Euler–Rayleigh sums for a confined well on the half-line

(a) A particle on the half-line is kept in 0 < x < 1, with ψ(0) = 0 and ∂ψ/∂n = −2ψ at x = 1. It has H = p² − λv, with ħ = 1 and v = 1/x + 1. Enclose the coupling λ₁ above which it has a negative level. Also bound the next such coupling λ₂ with the same symmetry.
(b) As in (a), with v = 1/x + 2.
(c) As in (a), with v = 1/x + 3.

Bounds are rounded outwards (lower ones down, upper ones up). Gaps and percentages come from the rounded numbers as printed.

(a) Writing ψ = xf(x) makes f a radial function in 3 dimensions, with ∇²f = f″ + 2f′/x and weight x². The wall sets f′(1) = −3f(1). The regular solution of −∇²f = λvf is Σ(−λ)ᵏfₖ, with f₀ = 1, and each xⁿ in vfₖ puts xⁿ⁺²/((n + 2)(n + 3)) into fₖ₊₁. With cₖ = fₖ(1) + fₖ′(1)/3, Σ(−λ)ᵏcₖ is entire of order ½ and equals Π(1 − λ/λⱼ). Newton's identities give sₖ = Σλⱼ⁻ᵏ, and sₖ^(−1/k) < λ₁ < sₖ₋₁/sₖ.

Order 1:
  f₁ = x/2 + x²/6
  c₁ = 2/3 + 5/18 = 17/18
  s₁ = c₁ = 17/18
so λ₁ ≥ 1.058.

Order 2:
  f₂ = x²/12 + x³/18 + x⁴/120
  c₂ = 5/36 + 1/9 + 7/360 = 97/360
  s₂ = c₁s₁ − 2c₂ = 289/324 − 97/180 = 143/405
so λ₁ ≥ 1.682 and λ₁ ≤ 2.675.

Order 3:
  f₃ = x³/144 + x⁴/144 + 23x⁵/10800 + x⁶/5040
  c₃ = 1/72 + 7/432 + 23/4050 + 1/1680 = 1031/28350
  s₃ = c₁s₂ − c₂s₁ + 3c₃ = 2431/7290 − 1649/6480 + 1031/9450 = 383941/2041200
so λ₁ ≥ 1.745 and λ₁ ≤ 1.878.

Order 4:
  f₄ = x⁴/2880 + x⁵/2160 + 7x⁶/32400 + 11x⁷/264600 + x⁸/362880
  c₄ = 7/8640 + 1/810 + 7/10800 + 11/79380 + 11/1088640 = 108271/38102400
  s₄ = c₁s₃ − c₂s₂ + c₃s₁ − 4c₄ = 6526997/36741600 − 13871/145800 + 17527/510300 − 108271/9525600 = 13565413/128595600
so λ₁ ≥ 1.7546 and λ₁ ≤ 1.7831.

So 1.7546 ≤ λ₁ ≤ 1.7831, a gap of 1.6% of λ₁ itself. Numerically (uncertified) λ₁ ≈ 1.75684. On the same scale the lower bounds 1.0580, 1.6820, 1.7450 and 1.7546 miss it by 40%, 4.3%, 0.67% and 0.13%, and the upper bounds 2.6750, 1.8780 and 1.7831 by 52%, 6.9% and 1.5%.

Removing the first term from s₂, which works best, gives λ₂ ≥ (143/405 − 1/1.7831²)^(−1/2) ≥ 5, against about 6.70 (uncertified).

(b) Order 1:
  f₁ = x/2 + x²/3
  c₁ = 2/3 + 5/9 = 11/9
  s₁ = c₁ = 11/9
so λ₁ ≥ 0.818.

Order 2:
  f₂ = x²/12 + x³/9 + x⁴/30
  c₂ = 5/36 + 2/9 + 7/90 = 79/180
  s₂ = c₁s₁ − 2c₂ = 121/81 − 79/90 = 499/810
so λ₁ ≥ 1.274 and λ₁ ≤ 1.984.

Order 3:
  f₃ = x³/144 + x⁴/72 + 23x⁵/2700 + x⁶/630
  c₃ = 1/72 + 7/216 + 46/2025 + 1/210 = 4183/56700
  s₃ = c₁s₂ − c₂s₁ + 3c₃ = 5489/7290 − 869/1620 + 4183/18900 = 55859/127575
so λ₁ ≥ 1.3169 and λ₁ ≤ 1.407.

Order 4:
  f₄ = x⁴/2880 + x⁵/1080 + 7x⁶/8100 + 11x⁷/33075 + x⁸/22680
  c₄ = 7/8640 + 1/405 + 7/2700 + 22/19845 + 11/68040 = 136067/19051200
  s₄ = c₁s₃ − c₂s₂ + c₃s₁ − 4c₄ = 614449/1148175 − 39421/145800 + 46013/510300 − 136067/4762800 = 41970433/128595600
so λ₁ ≥ 1.323 and λ₁ ≤ 1.3416.

So 1.3230 ≤ λ₁ ≤ 1.3416, a gap of 1.4% of λ₁ itself. Numerically (uncertified) λ₁ ≈ 1.32436. On the same scale the lower bounds 0.8180, 1.2740, 1.3169 and 1.3230 miss it by 38%, 3.8%, 0.56% and 0.10%, and the upper bounds 1.9840, 1.4070 and 1.3416 by 50%, 6.2% and 1.3%.

Removing the first term from s₂, which works best, gives λ₂ ≥ (499/810 − 1/1.3416²)^(−1/2) ≥ 4, against about 5.31 (uncertified).

(c) Order 1:
  f₁ = x/2 + x²/2
  c₁ = 2/3 + 5/6 = 3/2
  s₁ = c₁ = 3/2
so λ₁ ≥ 0.666.

Order 2:
  f₂ = x²/12 + x³/6 + 3x⁴/40
  c₂ = 5/36 + 1/3 + 7/40 = 233/360
  s₂ = c₁s₁ − 2c₂ = 9/4 − 233/180 = 43/45
so λ₁ ≥ 1.022 and λ₁ ≤ 1.57.

Order 3:
  f₃ = x³/144 + x⁴/48 + 23x⁵/1200 + 3x⁶/560
  c₃ = 1/72 + 7/144 + 23/450 + 9/560 = 817/6300
  s₃ = c₁s₂ − c₂s₁ + 3c₃ = 43/30 − 233/240 + 817/2100 = 7153/8400
so λ₁ ≥ 1.055 and λ₁ ≤ 1.1222.

Order 4:
  f₄ = x⁴/2880 + x⁵/720 + 7x⁶/3600 + 11x⁷/9800 + x⁸/4480
  c₄ = 7/8640 + 1/270 + 7/1200 + 11/2940 + 11/13440 = 21037/1411200
  s₄ = c₁s₃ − c₂s₂ + c₃s₁ − 4c₄ = 7153/5600 − 10019/16200 + 817/4200 − 21037/352800 = 1260173/1587600
so λ₁ ≥ 1.05944 and λ₁ ≤ 1.07281.

So 1.05944 ≤ λ₁ ≤ 1.07281, a gap of 1.3% of λ₁ itself. Numerically (uncertified) λ₁ ≈ 1.060360. On the same scale the lower bounds 0.66600, 1.02200, 1.05500 and 1.05944 miss it by 37%, 3.6%, 0.51% and 0.087%, and the upper bounds 1.57000, 1.12220 and 1.07281 by 48%, 5.8% and 1.2%.

Removing the first term from s₂, which works best, gives λ₂ ≥ (43/45 − 1/1.07281²)^(−1/2) ≥ 3.3, against about 4.41 (uncertified).